The equation of state of the extended Hubbard model on a chain with hexagons and five sites per cell

Spin-½ electrons move on an infinite one-dimensional lattice with sites A, B, C, D and E in each cell. Each cell's bonds, with the far end's cell offset in brackets, are of four types:
  α: A–D, C–E
  β: B–E, A–B(1)
  γ: C–D
  δ: B–B(1)
Coordination numbers are 2 for A, C, D and E, and 4 for B.

  H = Σ_bonds [−t T_ij + V n_i n_j] + Σ_sites U d_i,

with T_ij = Σ_σ (c†_iσ c_jσ + h.c.), n_i = n_i↑ + n_i↓ and d_i = n_i↑ n_i↓. Here t = 1, V = −0.5 and U = 2. Let e(n) be the ground-state energy per site at n electrons per site. What do bounds on it prove about the chemical potential, the charge gap at n = 1 and phase separation?

Bounds are rounded outwards (lower ones down, upper ones up), and the lines' intercepts down; a tiny safety margin can shift even round values. Percentages come from the printed numbers.

Lower bounds come from Anderson's argument. In a symmetry-averaged state equivalent terms have equal means, so one cell of H − μ Σ n_i has the same mean as any cluster operator h with the same total coefficient for each type of term. That mean is at least the lowest level of h over all particle numbers, or the sum of these if several clusters share h. The equivalent sites are A ~ E and C ~ D. The coefficients are optimized on the sites A0 C0 D0 B1 (I) and A0 B0 D0 B1 (II), and then on A0 A1 B1 C1 D1 E1 B2 E2, there with T_ij and S_i·S_j allowed on further pairs (S_i the spin at i), in 6 s a point. Sites are named by position, so B1 is site B of cell 1. Upper bounds are from matrix-product states of bond dimension up to 56. The gap between the two is given relative to the energy that the upper bound gains over uncorrelated sites, filled at random so as to minimize just the on-site terms.

At n = 1, with sites numbered from 1 as listed, the coefficients on four sites, at μ = 0.09, round to
  h on I = −1.16 T_13 − 0.2 T_14 − T_23 + 1.13 d_1 − 0.31 d_4 + 0.95 d_2 + 2.43 d_3 − 0.69 n_1 n_3 − 0.19 n_1 n_4 − 0.5 n_2 n_3 + 0.33 n_1 + 0.35 n_4 + 0.04 n_2 + 0.06 n_3.
  h on II = −0.84 T_13 − 1.8 T_14 − T_24 + 2.87 d_1 + 0.4 d_2 + 1.91 d_4 + 0.62 d_3 − 0.31 n_1 n_3 − 0.81 n_1 n_4 − 0.5 n_2 n_4 − 0.51 n_1 − 0.09 n_2 − 0.35 n_4 − 0.28 n_3.
With 0, 1, 2, … electrons the lowest levels are about 0.00, −1.41, −2.63, −2.800, −2.791, −2.788, −2.57, −1.28, 0.24 on I; 0.00, −2.58, −4.88, −5.72, −6.446, −6.450, −6.33, −4.93, −3.14 on II. The proved minima give e ≥ [−2.8005 − 6.4500 + 0.09 × 5]/5 ≥ −1.761. A separate certificate, not shown, has less rounded coefficients, and its own minima over all particle numbers give −1.758.

The table's other lower bounds, including all those on 8 sites, come from separate certificates that are not shown. Unless stated otherwise, what follows uses the better lower bound in each row. Each certificate holds at every density, as a line of slope μ below e(n).
n | lower bound, 4 sites | lower bound, 8 sites | upper bound | uncorrelated sites | gap | the better bound's line
1/5 | −0.568 | −0.568 | −0.495 | −0.024 | 15% | −0.009 − 2.795n
2/5 | −1.046 | −0.906 | −0.848 | −0.096 | 7.7% | −0.3 − 1.515n
3/5 | −1.370 | −1.194 | −1.123 | −0.216 | 7.8% | −0.366 − 1.38n
4/5 | −1.619 | −1.452 | −1.380 | −0.384 | 7.2% | −0.648 − 1.005n
1 | −1.758 | −1.609 | −1.503 | −0.600 | 12% | −1.53 − 0.079n
6/5 | −1.670 | −1.499 | −1.453 | −0.464 | 4.7% | −2.422 + 0.769n
7/5 | −1.499 | −1.320 | −1.282 | −0.376 | 4.2% | −2.711 + 0.993n
8/5 | −1.193 | −1.114 | −1.090 | −0.336 | 3.2% | −2.982 + 1.167n
9/5 | −0.801 | −0.799 | −0.773 | −0.344 | 6.1% | −4.358 + 1.977n
Exactly, e(0) = 0 and e(2) = −0.4.

Since e is convex, its slopes on either side of n lie between those of any chords to a lower and a higher density. The best chords give:
  n = 1/5: μ ≥ (−0.568 − 0)/0.2 ≥ −2.84 and μ ≤ (−0.848 + 0.568)/0.2 ≤ −1.40
  n = 2/5: μ ≥ (−0.906 + 0.495)/0.2 ≥ −2.06 and μ ≤ (−1.380 + 0.906)/0.4 ≤ −1.18
  n = 3/5: μ ≥ (−1.194 + 0.848)/0.2 ≥ −1.73 and μ ≤ (−1.380 + 1.194)/0.2 ≤ −0.93
  n = 4/5: μ ≥ (−1.452 + 0.848)/0.4 ≥ −1.51 and μ ≤ (−1.503 + 1.452)/0.2 ≤ −0.25
  n = 1: μ ≥ (−1.609 + 1.380)/0.2 ≥ −1.15 and μ ≤ (−1.453 + 1.609)/0.2 ≤ 0.78
  n = 6/5: μ ≥ (−1.499 + 1.503)/0.2 ≥ 0.02 and μ ≤ (−1.090 + 1.499)/0.4 ≤ 1.03
  n = 7/5: μ ≥ (−1.320 + 1.453)/0.2 ≥ 0.66 and μ ≤ (−1.090 + 1.320)/0.2 ≤ 1.15
  n = 8/5: μ ≥ (−1.114 + 1.453)/0.4 ≥ 0.84 and μ ≤ (−0.773 + 1.114)/0.2 ≤ 1.71
  n = 9/5: μ ≥ (−0.799 + 1.090)/0.2 ≥ 1.45 and μ ≤ (−0.4 + 0.799)/0.2 ≤ 2.00
The charge gap at n = 1, the jump of the slope, is at most 0.78 + 1.15 = 1.93. Chords cannot show that it is positive.

If two densities coexist, e is linear between them. That rules out these pairs, and any that enclose them:
  0 and 2/5: mixed with weights 1/2 and 1/2, they have energy at least −0.453, but e(1/5) ≤ −0.495;
  2/5 and 1: mixed with weights 1/3 and 2/3, they have energy at least −1.375, but e(4/5) ≤ −1.380;
  4/5 and 6/5: mixed with weights 1/2 and 1/2, they have energy at least −1.476, but e(1) ≤ −1.503;
  1 and 8/5: mixed with weights 2/3 and 1/3, they have energy at least −1.444, but e(6/5) ≤ −1.453;
  7/5 and 9/5: mixed with weights 1/2 and 1/2, they have energy at least −1.060, but e(8/5) ≤ −1.090;
  8/5 and 2: mixed with weights 1/2 and 1/2, they have energy at least −0.757, but e(9/5) ≤ −0.773.

At a given μ the density minimizes e − μn. A line a + sn and a trial value Φ of e − μn then require a + (s − μ)n ≤ Φ.
  At μ = −2 the state with n = 1/5 reaches −0.095, so n ≥ (−0.095 + 0.009)/(−2.795 + 2) ≥ 0.10 and n ≤ (−0.095 + 0.300)/(−1.515 + 2) ≤ 0.43.
  At μ = −1 the state with n = 4/5 reaches −0.580, so n ≥ (−0.580 + 0.366)/(−1.38 + 1) ≥ 0.56 and n ≤ (−0.580 + 1.530)/(−0.079 + 1) ≤ 1.04.
  At μ = 0 the state with n = 1 reaches −1.503, so n ≥ (−1.503 + 0.648)/(−1.005) ≥ 0.85 and n ≤ (−1.503 + 2.422)/0.769 ≤ 1.20.
  At μ = 1 the state with n = 8/5 reaches −2.690, so n ≥ (−2.690 + 2.422)/(0.769 − 1) ≥ 1.16 and n ≤ (−2.690 + 4.358)/(1.977 − 1) ≤ 1.71.